Choosing moments to bound the energy of a C₁₂H₁₂ hydrocarbon with one hexagon in the Hubbard model

The molecule is C₁₂H₁₂, with the SMILES C=CC(=C)c1ccccc1C=C. Its 12 carbons, numbered in that order, have one π orbital each, and the 12 bonds are 1–2–3–4, 5–6–…–12, 3–5 and 5–10. The Hamiltonian is H = −t Σ hᵢⱼ + U Σ nᵢ↑nᵢ↓, where hᵢⱼ = Σσ (c†ᵢσ cⱼσ + h.c.) hops along a bond. Here t = 1 and U = 1, so energies are in units of t.

E₀ is the lowest energy of this finite lattice model with 12 π electrons. Which of 10 families of constraints raise a lower bound on it most cheaply?

Bounds are rounded outwards (lower ones down, upper ones up). Unless stated otherwise, gaps and percentages come from the printed numbers.

The Hückel levels are ±2.301, ±1.714, ±1.414, ±1, ±0.722 and ±0.497, so 12 free electrons close a shell below a gap of 0.994, at a total of −15.30. With the interaction, the best determinant found gives E₀ ≤ −12.2954, and a Lanczos vector of spin 0 over 853,776 determinants gives E₀ ≤ −12.5392. Their difference, 0.2438, serves as the correlation energy.

A ground state makes the matrix ⟨A†B⟩ positive semidefinite for A, B in any list of operators, and has ⟨A†(Σnᵢ − 12)⟩ = 0, so the least ⟨H⟩ under these conditions is a lower bound. The first list has 1, cᵢσ, nᵢ, nᵢ↑nᵢ↓, cᵢ↑cᵢ↓, the spins Sᵢ and their adjoints. Averaging over spin rotations and particle–hole conjugation leaves 312 unknown moments, and the bound is −15.2955, which up to rounding is no better than dropping the interaction. No state has the optimal moments found. They make atom 3 empty, single and double with probabilities p₀ = 0.000, p₁ = 1.000 and p₂ = 0.000, for which Cauchy–Schwarz limits √(⟨h₂₃⟩² + ⟨h₃₄⟩² + ⟨h₃₅⟩²) to √(8p₁)(√p₀ + √p₂) = 0.00, yet they have √(0.823² + 1.646² + 0.767²) = 1.99.

At atom 3 the equations of motion are
  [c₃↑, H] = −c₂↑ − c₄↑ − c₅↑ + n₃↓c₃↑,
  [n₃↓c₃↑, H] = n₃↓c₃↑ − (n₃↓c₂↑ − S⁻₃c₂↓ + c†₂↓c₃↑c₃↓) − (n₃↓c₄↑ − S⁻₃c₄↓ + c†₄↓c₃↑c₃↓) − (n₃↓c₅↑ − S⁻₃c₅↓ + c†₅↓c₃↑c₃↓).
They suggest some of these 10 candidates, each taken together with adjoints, spin-rotated images and i ↔ j:
- Hubbard operators: nᵢ↓cᵢ↑ on the 12 atoms
- bond hops: c†ᵢσ cⱼσ′ on the 12 bonds
- bond pairs: cᵢσ cⱼσ′ on the 12 bonds
- spin-dressed electrons: Sᶻᵢcⱼ↑ + S⁻ᵢcⱼ↓ on the 12 bonds
- pair-dressed holes: c†ⱼ↓cᵢ↑cᵢ↓ on the 12 bonds
- spin twists: Sᵢ×Sⱼ on the 12 bonds
- distant charge dressings: nᵢcₖ↑ on the 15 pairs i, k two bonds apart
- distant pairs: cᵢσ cₖσ′ on the 15 pairs i, k two bonds apart
- two-site density matrices: ρ ⪰ 0 on the 12 bonds
- stationarity conditions: ⟨[H, A†B]⟩ = 0, true of any eigenstate, for A and B of the form cᵢ↑ or nᵢ↓cᵢ↑

Each round tries every candidate left. The table gives the share of the remaining gap that it closes, and in brackets the moments that it adds. Of those that close at least 2% and a third of the round's largest share, the best per added moment is kept. A row ends when its family is kept. We stop after six rounds. Figures for sets whose bounds aren't printed use unrounded values.

candidate | round 1 | round 2 | round 3 | round 4 | round 5 | round 6
Hubbard operators | 95% (96) | 92% (84)
bond hops | 84% (369) | 74% (369) | 1% (369) | 8% (354) | 15% (324) | 11% (324)
bond pairs | 44% (132) | 21% (132) | 0% (132) | 0% (117) | 10% (102) | 4% (102)
spin-dressed electrons | 0% (249) | 55% (237) | 59% (357)
pair-dressed holes | 56% (222) | 29% (222) | 16% (342) | 17% (576)
spin twists | 0% (66) | 13% (66) | 0% (66) | 3% (66) | 0% (66) | 0% (66)
distant charge dressings | 0% (344) | 4% (344) | 12% (494) | 12% (786) | 25% (1010) | 24% (1010)
distant pairs | 0% (390) | 4% (390) | 0% (360) | 0% (360) | 0.3% (307) | 0.2% (307)
two-site density matrices | 39% (12)
stationarity conditions | 0% (132) | 0% (132) | 0% (93) | 2% (93) | 13% (78)

round | added | moments | largest block | seconds for the kept set | E₀ ≥ | gap/correlation energy
1 | two-site density matrices | 324 | 13 | 0.4 | −14.2333 | 695%
2 | Hubbard operators | 408 | 24 | 0.4 | −12.6671 | 52%
3 | spin-dressed electrons | 765 | 48 | 0.9 | −12.5916 | 21%
4 | pair-dressed holes | 1341 | 72 | 2.6 | −12.5829 | 18%
5 | stationarity conditions | 1419 | 72 | 3.5 | −12.5772 | 16%
6 | bond hops | 1743 | 72 | 5.7 | −12.5729 | 14%

The spin-dressed electrons work together with the two-site density matrices: they raise the bound by under 0.001 in round 1, but by 0.932 in round 2. Once the Hubbard operators are in, the gain from bond hops falls from 1.247 to 0.002. Leaving one family out of the final set multiplies its gap by 1.03 (two-site density matrices), 4.3 (Hubbard operators), 2.3 (spin-dressed electrons), 1.35 (pair-dressed holes), 1.11 (stationarity conditions) and 1.13 (bond hops).

Here are some uncertified moments of the optima found, beside the trial state's. Spin correlations are left out where the energy needn't fix them yet.

moment | round 1 | round 2 | round 6 | trial state
⟨n₁↑n₁↓⟩ | 0.112 | 0.173 | 0.189 | 0.192
⟨n₂↑n₂↓⟩ | 0.112 | 0.196 | 0.205 | 0.205
⟨n₃↑n₃↓⟩ | 0.078 | 0.201 | 0.213 | 0.216
⟨n₄↑n₄↓⟩ | 0.078 | 0.158 | 0.182 | 0.192
⟨n₅↑n₅↓⟩ | 0.054 | 0.199 | 0.211 | 0.222
⟨n₆↑n₆↓⟩ | 0.062 | 0.195 | 0.206 | 0.216
⟨n₇↑n₇↓⟩ | 0.063 | 0.196 | 0.208 | 0.216
⟨h₁₂⟩ | 1.667 | 1.740 | 1.765 | 1.768
⟨h₂₃⟩ | 1.062 | 0.844 | 0.815 | 0.812
⟨h₃₄⟩ | 1.452 | 1.559 | 1.597 | 1.611
⟨h₃₅⟩ | 0.848 | 0.786 | 0.771 | 0.757
⟨h₅₆⟩ | 1.234 | 1.218 | 1.224 | 1.234
⟨h₅,₁₀⟩ | 1.067 | 1.089 | 1.107 | 1.121
⟨h₆₇⟩ | 1.322 | 1.322 | 1.325 | 1.328
⟨S₁·S₂⟩ | – | – | −0.384 | −0.383
⟨S₂·S₃⟩ | – | – | −0.080 | −0.076
⟨S₃·S₄⟩ | – | – | −0.319 | −0.316
⟨S₃·S₅⟩ | – | – | −0.074 | −0.063
⟨S₅·S₆⟩ | – | – | −0.182 | −0.174
⟨S₅·S₁₀⟩ | – | – | −0.147 | −0.142

With the multipliers checked in interval arithmetic, the families kept give −12.5729 ≤ E₀ ≤ −12.5392. For other values of U, here is the bracket with the first list and Hubbard operators, and the share of it that one more family closes.

U | 2 | 4 | 8 | 16
E₀ ≤ | −10.262 | −7.021 | −3.976 | −2.065
E₀ ≥ | −10.682 | −7.979 | −5.111 | −2.855
bond hops | 1% | 4% | 4% | 2%
bond pairs | 0% | 0% | 0% | 0%
spin-dressed electrons | 59% | 55% | 55% | 58%
pair-dressed holes | 11% | 8% | 5% | 2%
spin twists | 0% | 0% | 0% | 0%
distant charge dressings | 8% | 4% | 1% | 0.2%
distant pairs | 0% | 0% | 0% | 0%
two-site density matrices | 0% | 0% | 0% | 0%
stationarity conditions | 0% | 0% | 0% | 0%